BHe⁶⁺ at a bond length of 1, lowest δ state: bounding the mean square distance from the axis from both sides by a moment bootstrap

An electron moves around two fixed nuclei on the z axis: A, of charge 5, at z = −0.5, and B, of charge 2, at z = 0.5. The boron nucleus is A, not B. The electron's distances are a from A and b from B. E is the lowest level with angular momentum 2 about the z axis. In atomic units, without the constant Coulomb energy between A and B,
  H = −∇²/2 + V, with V = −5/a − 2/b.
Take it as known from a trial state that E ≤ −2.49174. The trial state's other means are not bounds, however. The task is to bound the mean square distance from the axis in the exact state, without a basis set.

Use the prolate spheroidal coordinates λ = a + b and μ = a − b, and let p = λ² − μ², so that λ ≥ 1, −1 ≤ μ ≤ 1 and V = 6μ/p − 14λ/p. The lowest state is unique and has no nodes beyond those that its symmetry forces, so it is χ times a function of λ and μ, where χ = (x + iy)². As ∇²χ = 0, ∇²(χf) = χΔf, where Δf = ∇²f + 2∇χ·∇f/χ. Then
  |∇λ|² = 4(λ² − 1)/p, |∇μ|² = 4(1 − μ²)/p, ∇λ·∇μ = 0, Δλ = 24λ/p, Δμ = −24μ/p.
The quantity to bound is the mean of O = −1/4 + λ²/4 + μ²/4 − λ²μ²/4. In the trial state, which comes from a large variational calculation, this mean is about 2.67 (computed).

Let ψ be the lowest state, ⟨X⟩ the mean of X with weight |ψ|², and g = ∇ ln(ψ/χ). For any function f, ⟨f(H − E)⟩ = 0, which after integrating by parts reads
  ⟨f|g|²/2 + f(V − E) − Δf/4⟩ = 0.
For any vector field Y, integrating by parts gives
  ⟨Y·g + div Y/2⟩ = 0,
where div includes the weight |χ|², so that div(h∇v) = ∇h·∇v + hΔv. Here Y and ∇f must stay bounded near the charges, have no jumps, and grow at most like a power, so that no boundary term is left. The bootstrap keeps a few of these identities, forgets that they come from a wave function, and allows any probability distribution of the configuration and of g that satisfies them. The bound is the most extreme mean of any allowed distribution. An identity that this distribution already satisfies can't improve it alone. One that it violates may not either, if other distributions tie with it. To prove a bound, add the identities with multipliers, so that f and Y become sums. Completing the square in g gives
  ⟨f(V − E) − Δf/4 + div Y/2 − |Y|²/(2f)⟩ ≤ 0, provided that f ≥ 0.
As f ≥ 0, this stays true with E raised to −2.49174. Call the function in these brackets U. Then if O + U ≥ C everywhere, ⟨O⟩ ≥ C, and if O − U ≤ C everywhere, ⟨O⟩ ≤ C. “Proved” means that this was verified rigorously for all configurations by Bernstein subdivision. Proved bounds are rounded outwards. Limits are for ε → 0⁺, and a vanishing probability can still add to a mean that is large there. The distributions are rounded, so they meet even the kept identities only to within about 3% of their terms.

Each round scans a list of 26 simple identities for single additions, taking each f with its matching Y. It also looks for groups, by adding all the identities up to some degree and, if they gain, dropping the least useful in turn. It sets aside additions that gain too little, are numerically doubtful, or would bring more than 6 new identities or 14 in all. Of the rest it keeps the one with the largest estimate of ln(old gap/new gap)/(n + 1), even if another has a better bound. Here n is the number of identities added, and the gap is to the trial state's mean of O. Any other additions shown are picked afterwards, and only if their bounds are worse and don't nearly tie. The tests on the distributions also come afterwards, and play no part in the choice.

First the lower bound. Start with (1) and (2):
  (1) f = 1: ⟨|g|²⟩/2 + 6⟨μ/p⟩ − 14⟨λ/p⟩ − E = 0.
  (2) Y = ∇λ: ⟨∇λ·g⟩ + 12⟨λ/p⟩ = 0.
These alone give nothing beyond the range of O itself (computed).

Round 1. Some of the candidate identities:
  (3) Y = ∇μ: ⟨∇μ·g⟩ − 12⟨μ/p⟩ = 0.
  (4) Y = μ∇μ: ⟨μ∇μ·g⟩ + 2⟨1/p⟩ − 14⟨μ²/p⟩ = 0.
  (5) f = λ: ⟨λ|g|²⟩/2 − 6⟨λ/p⟩ − 14⟨λ²/p⟩ + 6⟨λμ/p⟩ − E⟨λ⟩ = 0.
  (6) Y = μ²∇λ: ⟨μ²∇λ·g⟩ + 12⟨λμ²/p⟩ = 0.
  (7) f = λ²: ⟨λ²|g|²⟩/2 + 2⟨1/p⟩ − 14⟨λ²/p⟩ − 14⟨λ³/p⟩ + 6⟨λ²μ/p⟩ − E⟨λ²⟩ = 0.
  (8) Y = λ∇μ: ⟨λ∇μ·g⟩ − 12⟨λμ/p⟩ = 0.
  (9) Y = μ∇λ: ⟨μ∇λ·g⟩ + 12⟨λμ/p⟩ = 0.
Adding identities to those kept so far would give (computed):
  (8): no gain (meaning under about 1% of what is left to gain)
  (3), (4), (5), (6) and (7): ⟨O⟩ ≥ 2.01
  (3): no gain
  (9): no gain
Keep (3), (4), (5), (6) and (7). Leaving one of them out would give, for example (computed):
  (3), (4), (5) and (6) alone: ⟨O⟩ ≥ 1.42
  (3), (4), (5) and (7) alone: ⟨O⟩ ≥ 0.80
With f = 27.54 − 1.1λ + 0.08λ² and Y = (27.8 − 2.5μ²)∇λ + (13.3 − 6μ)∇μ, ⟨O⟩ ≥ 1.99 is proved.
The allowed distribution with the smallest ⟨O⟩ is about this one (computed), which no wave function has:
  probability 0.755 at λ = 3.38, μ = −0.08 (1.7 from A), with g = −1.12∇λ − 0.557∇μ
  probability 0.13 at λ = 1.76, μ = −0.51 (0.63 from A), with g = −1.05∇λ − 0.633∇μ
  probability 0.094 at λ = 6.5, μ = 1 (on the axis, 2.8 from B), with g = −1.06∇λ − 0.31∇μ
  probability 0.021 at λ = 2, μ = 1 (on the axis, 0.50 from B), with g = −0.986∇λ − 0.28∇μ

Round 2. Some of the candidate identities, tested on this distribution with E = −2.49174:
  (10) Y = λ∇λ: ⟨λ∇λ·g⟩ + 14⟨λ²/p⟩ − 2⟨1/p⟩ = 0.
    Here the left side is −13.9 + 14.3 − 0.2 ≈ 0.2.
  (11) f = μ²: ⟨μ²|g|²⟩/2 − 2⟨1/p⟩ + 14⟨μ²/p⟩ − 14⟨λμ²/p⟩ + 6⟨μ³/p⟩ − E⟨μ²⟩ = 0.
    Here the left side is 0.326 − 0.242 + 0.303 − 0.717 + 0.019 + 0.383 ≈ 0.072.
  (8) as above.
    Here the left side is −0.646 + 0.362 ≈ −0.284.
  (12) f = λμ²: ⟨λμ²|g|²⟩/2 − 2⟨λ/p⟩ + 8⟨λμ²/p⟩ − 14⟨λ²μ²/p⟩ + 6⟨λμ³/p⟩ − E⟨λμ²⟩ = 0.
    Here the left side is 1.60 − 0.67 + 0.41 − 2.32 + 0.11 + 1.82 ≈ 0.95.
  (13) Y = λμ²∇λ: ⟨λμ²∇λ·g⟩ + 14⟨λ²μ²/p⟩ − 2⟨μ²/p⟩ = 0.
    Here the left side is −3.01 + 2.32 − 0.04 ≈ −0.73.
Adding identities to those kept so far would give (computed):
  (10): ⟨O⟩ ≥ 2.05
  (11): ⟨O⟩ ≥ 2.07
  (8): ⟨O⟩ ≥ 2.07
  (12) and (13): ⟨O⟩ ≥ 2.39
  (13): ⟨O⟩ ≥ 2.23
Keep (12) and (13). With f = 27.72 − 0.76λ + 0.01λ² + 0.56λμ² and Y = (28.3 + 0.3μ² + 0.03λμ²)∇λ + (13.6 − 4μ)∇μ, ⟨O⟩ ≥ 2.37 is proved.
The allowed distribution with the smallest ⟨O⟩ is about this one (computed), which no wave function has:
  probability 0.509 at λ = 4.28, μ = 0.31 (2.0 from B), with g = −1.14∇λ − 0.497∇μ
  probability 0.41 at λ = 2.27, μ = −0.26 (1.0 from A), with g = −1.08∇λ − 0.56∇μ
  probability 0.052 at λ = 2.7, μ = −1 (on the axis, 0.85 from A), with g = −1.05∇λ − 0.646∇μ
  probability 0.02 at λ = 3.1, μ = 1 (on the axis, 1.1 from B), with g = −1.06∇λ − 0.353∇μ
  probability 0.009 at λ = 9, μ = 1 (on the axis, 4.0 from B), with g = −1.08∇λ − 0.359∇μ

Round 3. Some of the candidate identities, tested on this distribution with E = −2.49174:
  (8) as above.
    Here the left side is −0.597 + 0.296 ≈ −0.301.
  (9) as above.
    Here the left side is −0.213 − 0.296 ≈ −0.509.
  (10) as above.
    Here the left side is −13.9 + 14.3 − 0.2 ≈ 0.2.
  (14) Y = λ²∇μ: ⟨λ²∇μ·g⟩ − 12⟨λ²μ/p⟩ = 0.
    Here the left side is −1.79 − 0.26 ≈ −2.05.
  (15) f = μ: ⟨μ|g|²⟩/2 + 6⟨μ/p⟩ − 14⟨λμ/p⟩ + 6⟨μ²/p⟩ − E⟨μ⟩ = 0.
    Here the left side is 0.130 − 0.109 + 0.345 + 0.113 + 0.070 ≈ 0.549.
Adding identities to those kept so far would give (computed):
  (8): ⟨O⟩ ≥ 2.433
  (9): ⟨O⟩ ≥ 2.436
  (8) and (10): ⟨O⟩ ≥ 2.465
  (10): ⟨O⟩ ≥ 2.411
  (14): ⟨O⟩ ≥ 2.432
  (9) and (15): ⟨O⟩ ≥ 2.457
Keep (8) and (10). With f = 30.43 − 2.05λ + 0.035λ² + 0.5λμ² and Y = (30.35 − 1.2λ + 0.13μ² − 0.003λμ²)∇λ + (15.4 − 0.8λ − 4.1μ)∇μ, ⟨O⟩ ≥ 2.45 is proved.
The allowed distribution with the smallest ⟨O⟩ is about this one (computed), which no wave function has:
  probability 0.437 at λ = 4.44, μ = 0.05 (2.2 from B), with g = −1.14∇λ − 0.529∇μ
  probability 0.42 at λ = 2.31, μ = −0.23 (1.0 from A), with g = −1.06∇λ − 0.559∇μ
  probability 0.06 at λ = 5.3, μ = −1 (on the axis, 2.2 from A), with g = −1.04∇λ − 0.658∇μ
  probability 0.049 at λ = 3.16, μ = −1 (on the axis, 1.1 from A), with g = −1.03∇λ − 0.656∇μ
  probability 0.034 at λ = 2.4, μ = 1 (on the axis, 0.70 from B), with g = −1.03∇λ − 0.349∇μ

Round 4. Some of the candidate identities, tested on this distribution with E = −2.49174:
  (15) as above.
    Here the left side is −0.296 − 0.106 + 0.688 + 0.114 − 0.373 ≈ 0.027.
  (9) as above.
    Here the left side is 0.553 − 0.590 ≈ −0.037.
  (16) f = μ³: ⟨μ³|g|²⟩/2 − 6⟨μ/p⟩ + 24⟨μ³/p⟩ − 14⟨λμ³/p⟩ + 6⟨μ⁴/p⟩ − E⟨μ³⟩ = 0.
    Here the left side is −0.171 + 0.106 − 0.036 + 0.197 + 0.090 − 0.199 ≈ −0.013.
  (17) Y = μ³∇λ: ⟨μ³∇λ·g⟩ + 12⟨λμ³/p⟩ = 0.
    Here the left side is 0.329 − 0.169 ≈ 0.160.
  (18) Y = μ²∇μ: ⟨μ²∇μ·g⟩ + 4⟨μ/p⟩ − 16⟨μ³/p⟩ = 0.
    Here the left side is −0.0090 − 0.0708 + 0.0238 ≈ −0.0560.
Adding identities to those kept so far would give (computed):
  (9) and (15): ⟨O⟩ ≥ 2.485
  (16) and (17): ⟨O⟩ ≥ 2.506
  (9): ⟨O⟩ ≥ 2.469
  (18): ⟨O⟩ ≥ 2.491
Keep (16) and (17). Leaving one of them out would give, for example (computed):
  (16) alone: no gain
  (17) alone: ⟨O⟩ ≥ 2.485
With f = 37.246 − 2.32λ + 0.05λ² + 0.33λμ² + 0.23μ³ and Y = (37.2 − 1.3λ + 0.06μ² − 0.2λμ² + 0.37μ³)∇λ + (19.2 − λ − 5.3μ)∇μ, ⟨O⟩ ≥ 2.5 is proved.

Now the upper bound. Start with (1) and (2).
No bound is found with these alone, so the search first adds (19) and (20):
  (19) f = λ³: ⟨λ³|g|²⟩/2 + 6⟨λ/p⟩ − 24⟨λ³/p⟩ − 14⟨λ⁴/p⟩ + 6⟨λ³μ/p⟩ − E⟨λ³⟩ = 0.
  (20) Y = λ³∇λ: ⟨λ³∇λ·g⟩ + 18⟨λ⁴/p⟩ − 6⟨λ²/p⟩ = 0.
With f = 0.072λ³ − 0.06 and Y = (0.05 + 0.08λ³)∇λ, ⟨O⟩ ≤ 3.71 is proved.

Round 1. Adding identities to those kept so far would give (computed):
  (6): ⟨O⟩ ≤ 3.36
  (5) and (10): ⟨O⟩ ≤ 3.46
  (3): ⟨O⟩ ≤ 3.69
Keep (6). With f = 0.0663λ³ − 0.03 and Y = (−0.2 + 0.3μ² + 0.074λ³)∇λ, ⟨O⟩ ≤ 3.39 is proved.
The allowed distribution with the largest ⟨O⟩ is about this one (computed), which no wave function has:
  probability 0.92 at λ = 4.1, μ = −0.28 (1.9 from A), with g = −1.08∇λ
  probability 0.06 at λ = 1.03, μ = −0.22 (0.41 from A), with g = 2.46∇λ
  probability 0.02 at λ = 1, μ = −0.4 (between A and B, 0.30 from A), with g = 2.15∇λ
  probability 3.5ε³ at λ = 1/ε + 1, μ = 0 (far away, in the midplane), with g = −1.12∇λ

Round 2. Some of the candidate identities, tested on this distribution with E = −2.49174:
  (3) as above.
    Here the left side is 0 + 0.455 ≈ 0.455.
  (10) as above.
    Here the left side is −15.4 + 14.2 − 0.3 ≈ −1.5.
  (8) as above.
    Here the left side is 0 + 1.03 ≈ 1.03.
  (4) as above.
    Here the left side is 0 + 0.276 − 0.154 ≈ 0.122.
Adding identities to those kept so far would give (computed):
  (3): ⟨O⟩ ≤ 3.12
  (10): ⟨O⟩ ≤ 3.29
  (3) and (8): ⟨O⟩ ≤ 2.90
  (8): ⟨O⟩ ≤ 3.06
  (4): ⟨O⟩ ≤ 3.35
Keep (3) and (8). With f = 6.165 + 0.0547λ³ and Y = (6.16 + 1.43μ² + 0.061λ³)∇λ + (2.3 + 0.5λ)∇μ, ⟨O⟩ ≤ 2.91 is proved.
The allowed distribution with the largest ⟨O⟩ is about this one (computed), which no wave function has:
  probability 0.441 at λ = 4.8, μ = −0.17 (2.3 from A), with g = −1.06∇λ − 0.385∇μ
  probability 0.43 at λ = 2.43, μ = 0.05 (1.2 from B), with g = −1.01∇λ − 0.506∇μ
  probability 0.11 at λ = 3.2, μ = −1 (on the axis, 1.1 from A), with g = −1.21∇λ − 0.49∇μ
  probability 0.019 at λ = 2.7, μ = 1 (on the axis, 0.85 from B), with g = −1.21∇λ − 0.504∇μ
  probability 2.3ε³ at λ = 1/ε + 1, μ = 0 (far away, in the midplane), with g = −1.12∇λ
  probability 0.014ε at λ = 1, μ = ε − 1 (at A), with g = −1.23∇λ − 0.45∇μ

Round 3. Some of the candidate identities, tested on this distribution with E = −2.49174:
  (4) as above.
    Here the left side is −0.002 + 0.228 − 0.317 ≈ −0.091.
  (11) as above.
    Here the left side is 0.407 − 0.228 + 0.317 − 0.789 − 0.096 + 0.356 ≈ −0.033.
  (15) as above.
    Here the left side is −0.390 − 0.093 + 0.612 + 0.136 − 0.360 ≈ −0.095.
  (9) as above.
    Here the left side is 0.673 − 0.525 ≈ 0.148.
  (18) as above.
    Here the left side is −0.001 − 0.062 + 0.256 ≈ 0.193.
  (21) f = λμ: ⟨λμ|g|²⟩/2 + 6⟨λμ²/p⟩ − 14⟨λ²μ/p⟩ − E⟨λμ⟩ = 0.
    Here the left side is −1.57 + 0.34 + 2.25 − 1.52 ≈ −0.50.
  (22) Y = λμ∇λ: ⟨λμ∇λ·g⟩ + 14⟨λ²μ/p⟩ − 2⟨μ/p⟩ = 0.
    Here the left side is 2.74 − 2.25 + 0.03 ≈ 0.52.
Adding identities to those kept so far would give (computed):
  (9) and (15): ⟨O⟩ ≤ 2.885
  (4), (11) and (18): ⟨O⟩ ≤ 2.836
  (11): no gain
  (21) and (22): ⟨O⟩ ≤ 2.889
Keep (4), (11) and (18). Leaving one of them out would give, for example (computed):
  (4) and (11) alone: ⟨O⟩ ≤ 2.886
  (4) and (18) alone: ⟨O⟩ ≤ 2.889
With f = 8.45 − 2.7μ² + 0.052λ³ and Y = (8.56 − 1.3μ² + 0.058λ³)∇λ + (3.4 + 0.5λ − 2.7μ − 1.3μ²)∇μ, ⟨O⟩ ≤ 2.844 is proved.
The allowed distribution with the largest ⟨O⟩ is about this one (computed), which no wave function has:
  probability 0.508 at λ = 2.75, μ = −0.25 (1.3 from A), with g = −1.03∇λ − 0.573∇μ
  probability 0.27 at λ = 5.43, μ = −0.16 (2.6 from A), with g = −1.07∇λ − 0.39∇μ
  probability 0.15 at λ = 2.66, μ = 0.44 (1.1 from B), with g = −1.06∇λ − 0.369∇μ
  probability 0.059 at λ = 3.5, μ = −1 (on the axis, 1.3 from A), with g = −1.22∇λ − 0.821∇μ
  probability 0.011 at λ = 3, μ = 1 (on the axis, 1.0 from B), with g = −1.23∇λ − 0.13∇μ
  probability 0.002 at λ = 1, μ = −0.76 (between A and B, 0.12 from A), with g = −1.13∇λ − 0.749∇μ
  probability 0.5ε³ at λ = 1/ε + 1, μ = 1 (far away, on the axis, on the side of B), with g = −1.12∇λ

Round 4. Some of the candidate identities, tested on this distribution with E = −2.49174:
  (22) as above.
    Here the left side is 2.42 − 2.22 + 0.03 ≈ 0.23.
  (12) as above.
    Here the left side is 1.12 − 0.64 + 0.39 − 2.07 − 0.09 + 1.10 ≈ −0.19.
  (13) as above.
    Here the left side is −1.93 + 2.07 − 0.04 ≈ 0.10.
  (23) Y = λμ²∇μ: ⟨λμ²∇μ·g⟩ + 4⟨λμ/p⟩ − 16⟨λμ³/p⟩ = 0.
    Here the left side is −0.044 − 0.187 + 0.232 ≈ 0.001.
  (5) as above.
    Here the left side is 7.5 − 1.9 − 14.3 − 0.3 + 8.7 ≈ −0.3.
  (10) as above.
    Here the left side is −13.8 + 14.3 − 0.2 ≈ 0.3.
  (24) Y = λμ∇μ: ⟨λμ∇μ·g⟩ + 2⟨λ/p⟩ − 14⟨λμ²/p⟩ = 0.
    Here the left side is 0.086 + 0.642 − 0.691 ≈ 0.037.
  (9) as above.
    Here the left side is 0.623 − 0.562 ≈ 0.061.
Adding identities to those kept so far would give (computed):
  (12), (13), (22) and (23): ⟨O⟩ ≤ 2.723
  (5) and (10): ⟨O⟩ ≤ 2.821
  (24): ⟨O⟩ ≤ 2.832
  (9): ⟨O⟩ ≤ 2.830
Keep (12), (13), (22) and (23). Leaving one of them out would give, for example (computed):
  (12), (13) and (22) alone: ⟨O⟩ ≤ 2.781
  (12), (22) and (23) alone: ⟨O⟩ ≤ 2.763
With f = 9.981 + 2.75μ² + 0.0552λ³ − 1.53λμ² and Y = (10.45 + 0.092λμ + 1.032μ² + 0.0616λ³ − λμ²)∇λ + (4.9 + 0.32λ − 1.4μ + μ² − 0.65λμ²)∇μ, ⟨O⟩ ≤ 2.726 is proved.

Together, 2.5 ≤ ⟨O⟩ ≤ 2.726.